Bazley's bounds for two electrons on a ring, with truncated Coulomb repulsion

Two spin-polarized electrons on a ring have H = ½(p₁² + p₂²) + V, with V = 5/(0.5 + r) along the chord r, for unit radius. E is the lowest level with total angular momentum 0.

Bounds are rounded outwards (lower ones down, upper ones up). Gaps and other percentages come from the printed numbers.

Write the state as f(r) times the free state with momenta −1 and 1. On f, H = 1 + K + V, and means ⟨…⟩ have the weight r²(4 − r²)^(1/2) on [0, 2]. Here Krᵏ = ¼k(k + 4) rᵏ − k(k + 1) rᵏ⁻², so Kr² = −6 + 3r² and Kr⁴ = −20r² + 8r⁴. ⟨Krᵏ⟩ = 0 and ⟨r⟩ = μ = (64/15)/π ≈ 1.358122 give ⟨r²⟩ = 2, ⟨r³⟩ = (16/7)μ, ⟨r⁴⟩ = 5, ⟨r⁵⟩ = (128/21)μ, ⟨r⁶⟩ = 14, ⟨r⁷⟩ = (4096/231)μ, ⟨r⁸⟩ = 42 and ⟨r⁹⟩ = (163840/3003)μ.

K has eigenfunctions f₀ = 1, f₁ = 1 − (1/2)r² and f₂ = 1 − (4/3)r² + (1/3)r⁴, at 0, 3 and 8, and ⟨f₁²⟩ = ⟨1 − r² + (1/4)r⁴⟩ = 1 − 2 + 5/4 = 1/4 and ⟨f₂²⟩ = ⟨1 − (8/3)r² + (22/9)r⁴ − (8/9)r⁶ + (1/9)r⁸⟩ = 1 − 16/3 + 110/9 − 112/9 + 14/3 = 1/9. If P projects on the first n, Schwarz's inequality gives Bazley's V ≥ P(PV⁻¹P)⁻¹P. K plus this smaller operator is an n × n matrix with all other levels untouched, so its levels are lower bounds. V⁻¹ = (0.5 + r)/5 needs
⟨f₀|0.5 + r|f₀⟩ = ⟨1/2 + r⟩ = 1/2 + μ
⟨f₀|0.5 + r|f₁⟩ = ⟨1/2 + r − (1/4)r² − (1/2)r³⟩ = 1/2 + μ − 1/2 − (8/7)μ = −(1/7)μ
⟨f₁|0.5 + r|f₁⟩ = ⟨1/2 + r − (1/2)r² − r³ + (1/8)r⁴ + (1/4)r⁵⟩ = 1/8 + (5/21)μ
⟨f₀|0.5 + r|f₂⟩ = ⟨1/2 + r − (2/3)r² − (4/3)r³ + (1/6)r⁴ + (1/3)r⁵⟩ = −(1/63)μ
⟨f₁|0.5 + r|f₂⟩ = ⟨1/2 + r − (11/12)r² − (11/6)r³ + (1/2)r⁴ + r⁵ − (1/12)r⁶ − (1/6)r⁷⟩ = −(5/99)μ
⟨f₂|0.5 + r|f₂⟩ = ⟨1/2 + r − (4/3)r² − (8/3)r³ + (11/9)r⁴ + (22/9)r⁵ − (4/9)r⁶ − (8/9)r⁷ + (1/18)r⁸ + (1/9)r⁹⟩ = 1/18 + (15/143)μ.
Normalized, V⁻¹ ≈ [[0.3716, −0.07761, −0.01293], [−0.07761, 0.3587, −0.08231], [−0.01293, −0.08231, 0.3564]], which is inverted before rounding.
n = 1 gives the level 5/(1/2 + μ) ≈ 2.691 < 3, so E − 1 ≥ 2.690.
For n = 2, inverting and adding K gives [[2.8182, 0.6098], [0.6098, 5.9199]], with lowest eigenvalue 4.36905 − √(1.55085² + 0.6098²) ≈ 2.703 < 8, so E − 1 ≥ 2.702.
For n = 3, inverting and adding K gives [[2.8406, 0.6740, 0.2587], [0.6740, 6.1038, 0.7412], [0.2587, 0.7412, 10.9862]], with lowest eigenvalue 2.705 < 15, so E − 1 ≥ 2.705.

Rayleigh–Ritz in the same functions gives upper bounds. Here are the bounds on E − 1, with gaps relative to V's shift of this level, about 2.71.
n | lower | upper | gap
1 | 2.690 | 2.851 | 5.9%
2 | 2.7026 | 2.7096 | 0.26%
4 | 2.70631 | 2.70710 | 0.029%
8 | 2.706922 | 2.706983 | 0.0023%
16 | 2.7069764 | 2.7069796 | 0.00012%
32 | 2.70697934 | 2.70697946 | 4.4×10⁻⁶%
The last step divides the gap by 0.00012/(4.4×10⁻⁶) ≈ 27, and 93% of the rest is the lower bound's, measured from the middle of the final enclosure. Inner projections and Rayleigh–Ritz on 12 powers of r, odd ones included (80 ms), give 2.70697945201 ≤ E − 1 ≤ 2.70697945208. Altogether 3.70697945201 ≤ E ≤ 3.70697945208.